Two-sided bounds on the ionization energies of methylphosphine

Methylphosphine, CH₅P, has the SMILES CP, whose order numbers its heavy atoms. The conformer taken has these (x, y, z) in Å and their images under x → −x: C1 (0, 0.29, −0.66), P2 (0, 0.22, 1.18), H on C1 (−0.88, 0.84, −1.00), H on C1 (0, −0.69, −1.14), H on P2 (−1.04, −0.75, 1.31). Ĥ is the Coulomb Hamiltonian of 8 electrons (18 more are frozen) in 8 orbitals: 8a′² 3a″² 9a′² 10a′² of Hartree–Fock (RHF) in cc-pVDZ, and the span of their 4 most occupied MP2 natural virtuals. Its rounded integrals define a finite-basis problem, not the continuum one. Energies are in eV, with totals counted from E(RHF) = −381.509 Eh. The Fock levels are 8a′ −15.66 (50% on C1), 3a″ −13.27 (61% on H), 9a′ −13.09 (43% on C1), 10a′ −9.84 (82% on P2), 4a″ 8.76 (61% on P2), 11a′ 9.27 (59% on P2), 12a′ 14.95 and 13a′ 18.36. Percentages are uncertified weights of orbitals on atoms (all H together) and, below, of vectors in excitations i → a of the RHF determinant (only the largest are listed).

ψ is the lowest of 924 ¹A′ states (in Cs). Bound the vertical ionization energies I₁ ≤ I₂ ≤ …, counted within each symmetry, to ²A′ and ²A″ states of CH₅P⁺ in the same orbitals, with trial spaces of up to n + 1 holes and n particles (1h, 2h1p, …) and sharp floors under higher levels. Bounds are rounded outwards. Widths are taken from the printed bounds; other table entries, intermediate steps and diagnostics use unrounded values.

As exceptions, the intervals for I + ε and comparisons between bounds come from the printed numbers. In the tables, the Ritz value θ₁ is an upper bound, and so is rounded up.

A converged Temple bound fixes ψ's energy at −1.1949. Counted from there, Ritz values θ_j are upper bounds on I_j. Let W be the Gram matrix of their residuals, with W₁₁ = σ₁². Let β_m be level m + 1, rounded down after an untimed diagonalization and proved by a Cholesky factorization, so that I_(m+1) ≥ β_m. If θ_m < β_m, the eigenvalues of the m×m matrix θ_j δ_jk − W_jk/√((β_m − θ_j)(β_m − θ_k)) are lower bounds on I₁ to I_m (Lehmann; Temple for m = 1).

²A′ has 1204 states, beginning with 95% 10a′ hole, 94% 9a′ hole, 93% 8a′ hole and 85% 10a′² → 11a′, and β₁ = 12.79, β₂ = 15.17 and β₃ = 20.71. The bare 10a′ hole has θ = 9.840 + 1.195, and 24% of its variance is from 2h1p terms; its largest part is 9.1% 8a′² 10a′ → 13a′². At 3h2p, θ₁ = 9.766, θ₂ = 12.837, W₁₁ = 1.693, W₂₂ = 2.486 and |W₁₂| = 0.01439. Temple gives I₁ ≥ 9.766 − 1.693/(12.79 − 9.766) ≈ 9.20. For m = 2 the diagonal is 9.766 − 1.693/5.404 = 9.45 and 12.837 − 2.486/2.333 = 11.77, and the coupling 0.01439/√(5.404×2.333) = 0.00405, so I₁ ≥ 9.45 and I₂ ≥ 11.77.
space | size | ms | θ₁ | σ₁ | I₁ ≥ (m = 1) | I₁ ≥ (m = 2) | I₁ ≥ (m = 3) | I₂ without β₁ | I₃ without β₂
1h | 3 | 4 | 11.04 | 6.42 | −12.48 | −38.31 | 4.30 | [6.76, 14.29] | [7.20, 16.86]
2h1p | 39 | 4 | 10.53 | 5.57 | −3.18 | −6.47 | 7.39 | [9.40, 13.67] | [11.12, 15.90]
3h2p | 215 | 8 | 9.77 | 1.30 | 9.20 | 9.45 | 9.61 | [12.52, 12.84] | [14.70, 15.24]
4h3p | 602 | 33 | 9.749 | 0.834 | 9.520 | 9.620 | 9.685 | [12.70, 12.81] | [15.100, 15.188]
5h4p | 989 | 98 | 9.7393 | 0.106 | 9.7355 | 9.7371 | 9.7382 | [12.7925, 12.7951] | [15.1759, 15.1802]
6h5p | 1165 | 150 | 9.7392 | 0.0515 | 9.7382 | 9.7386 | 9.7389 | [12.7944, 12.7949] | [15.1796, 15.1799]
At 2h1p, m = 3 is 4.4 times as tight as Temple.

²A″ has 1148 states, beginning with 95% 3a″ hole, 91% 10a′² → 4a″, 86% 9a′ 10a′ → 4a″ and 87% 3a″ 10a′ → 11a′, and β₁ = 20.10, β₂ = 21.84 and β₃ = 22.88. The bare 3a″ hole has θ = 13.270 + 1.195, and 8.5% of its variance is from 2h1p terms; its largest part is 8.5% 8a′² 3a″ → 13a′². At 2h1p, Temple gives I₁ ≥ 14.235 − 6.361²/(20.10 − 14.235) ≈ 7.33.
space | size | ms | θ₁ | σ₁ | I₁ ≥ (m = 1) | I₁ ≥ (m = 2) | I₁ ≥ (m = 3)
1h | 1 | 1 | 14.47 | 6.65 | 6.62 | – | –
2h1p | 29 | 3 | 14.24 | 6.36 | 7.33 | −22.43 | −231
3h2p | 197 | 5 | 13.19 | 1.44 | 12.88 | 4.79 | −1.91
4h3p | 574 | 22 | 13.18 | 1.17 | 12.97 | 13.01 | 13.02
5h4p | 951 | 86 | 13.1512 | 0.131 | 13.1486 | 13.1491 | 13.1493
6h5p | 1119 | 130 | 13.1511 | 0.0893 | 13.1498 | 13.1500 | 13.1501
At 5h4p, m = 3 is 1.4 times as tight as Temple. At 3h2p, m = 3 is 49 times looser than Temple.

The best bounds, including those from β, compare with Koopmans' theorem (ε is the Fock level, as rounded) as follows, for the distinct tabulated levels enclosed to within 2 eV:
state | largest part | I | width/I | Koopmans' −ε | I + ε
1 ²A′ | 95% 10a′ hole | [9.7389, 9.7392] | 0.0031% | 9.84 | [−0.1011, −0.1008]
2 ²A′ | 94% 9a′ hole | [12.7944, 12.7949] | 0.0039% | 13.09 | [−0.2956, −0.2951]
1 ²A″ | 95% 3a″ hole | [13.1501, 13.1511] | 0.0076% | 13.27 | [−0.1199, −0.1189]
3 ²A′ | 93% 8a′ hole | [15.1796, 15.1799] | 0.0020% | 15.66 | [−0.4804, −0.4801]